A conformal image of the disc, of degree 8

The region is the image of |z| < 1 under f = z + 3z²/20 + z³/30 − 3z⁴/40 + z⁸/80. Bound the lowest eigenvalue λ of the continuum −∇² with a hard wall.

Bounds are rounded outwards (lower ones down, upper ones up). Gaps and percentages come from the printed bounds.

Here f′ = 1 + 3z/10 + z²/10 − 3z³/10 + z⁷/10, and 3/10 + 1/10 + 3/10 + 1/10 ≤ 1, so Re f′ > 0 and f is one-to-one. Pulled back to the disc, with z = r exp(iθ), the problem is −∇²ψ = λ|f′|²ψ. The area is π(1 + 9/200 + 1/300 + 9/400 + 1/800) ≤ 1.07209π, so with j = 2.4048255…, Faber–Krahn gives λ ≥ j²/1.07209 ≥ 5.394. The trial state 1 − r² gives λ ≤ 1/(1/6 + 3/800 + 1/6000 + 3/4000 + 1/72000) ≤ 5.837. The torsion function solves −∇²w₁ = |f′|² term by term:

source | term of w₁ | ∫source×w₁/π
1 | (1 − r²)/4 | 0.130118
9r²/100 | 9(1 − r⁴)/1600 | 0.003928
r⁴/100 | (1 − r⁶)/3600 | 0.000219
9r⁶/100 | 9(1 − r⁸)/6400 | 0.001186
r¹⁴/100 | (1 − r¹⁶)/25600 | 0.000037
3r/5 × cos θ | 3(r − r³)/40 × cos θ | 0.003825
3r³/50 × cos θ | (r − r⁵)/400 × cos θ | 0.000191
−3r⁵/50 × cos θ | −(r − r⁷)/800 × cos θ | −0.000115
r²/5 × cos 2θ | (r² − r⁴)/60 × cos 2θ | 0.000064
−9r⁴/50 × cos 2θ | −9(r² − r⁶)/1600 × cos 2θ | −0.000033
−3r³/5 × cos 3θ | −3(r³ − r⁵)/80 × cos 3θ | 0.000563
−3r¹⁰/50 × cos 4θ | −3(r⁴ − r¹²)/6400 × cos 4θ | 0.000001
r⁹/50 × cos 5θ | (r⁵ − r¹¹)/4800 × cos 5θ | 7×10⁻⁸
3r⁸/50 × cos 6θ | 3(r⁶ − r¹⁰)/3200 × cos 6θ | 0.000001
r⁷/5 × cos 7θ | (r⁷ − r⁹)/160 × cos 7θ | 0.000009

The last column adds up to m₁ ≤ 0.14000. The disc with the same torsional rigidity πm₁ has a lower level (Kohler-Jobin), so λ ≥ j²/√(8m₁) ≥ 5.4645. Iterate −∇²wₙ₊₁ = |f′|²wₙ exactly, with mₙ = ∫|f′|²wₙ/π and m₀ = area/π. Then wₙ has the energy m₂ₙ₋₁/m₂ₙ, an upper bound, and the variance m₂ₙ₋₂/m₂ₙ − (m₂ₙ₋₁/m₂ₙ)². From below, Payne–Rayner's (∫ψ)² ≥ (4π/λ)∫ψ² gives λ²ⁿ⁺¹ ≥ 4/m₂ₙ, and Temple can use λ₂ ≥ 10.7, twice Faber–Krahn's bound (Krahn–Szegő).

n | m₂ₙ₋₁ | m₂ₙ | variance | Payne–Rayner | Temple | upper | Temple's gap/upper | time so far
1 | 0.1399930 | 0.02447505 | 11.09 | 5.4673 | 3.493 | 5.720 | 39% | 5 ms
2 | 0.004418092 | 0.0008017578 | 0.161 | 5.4903 | 5.479 | 5.511 | 0.58% | 40 ms
3 | 0.0001456384 | 2.646002×10⁻⁵ | 0.0057 | 5.4944 | 5.5029 | 5.504093 | 0.022% | 0.1 s

The best mixtures of the first two, three and four iterates put λ in [5.490, 5.505], [5.503800, 5.503843] and [5.503840, 5.503841]. Against the last upper bound, Faber–Krahn is 2.0% too low, and Kohler-Jobin 0.71%.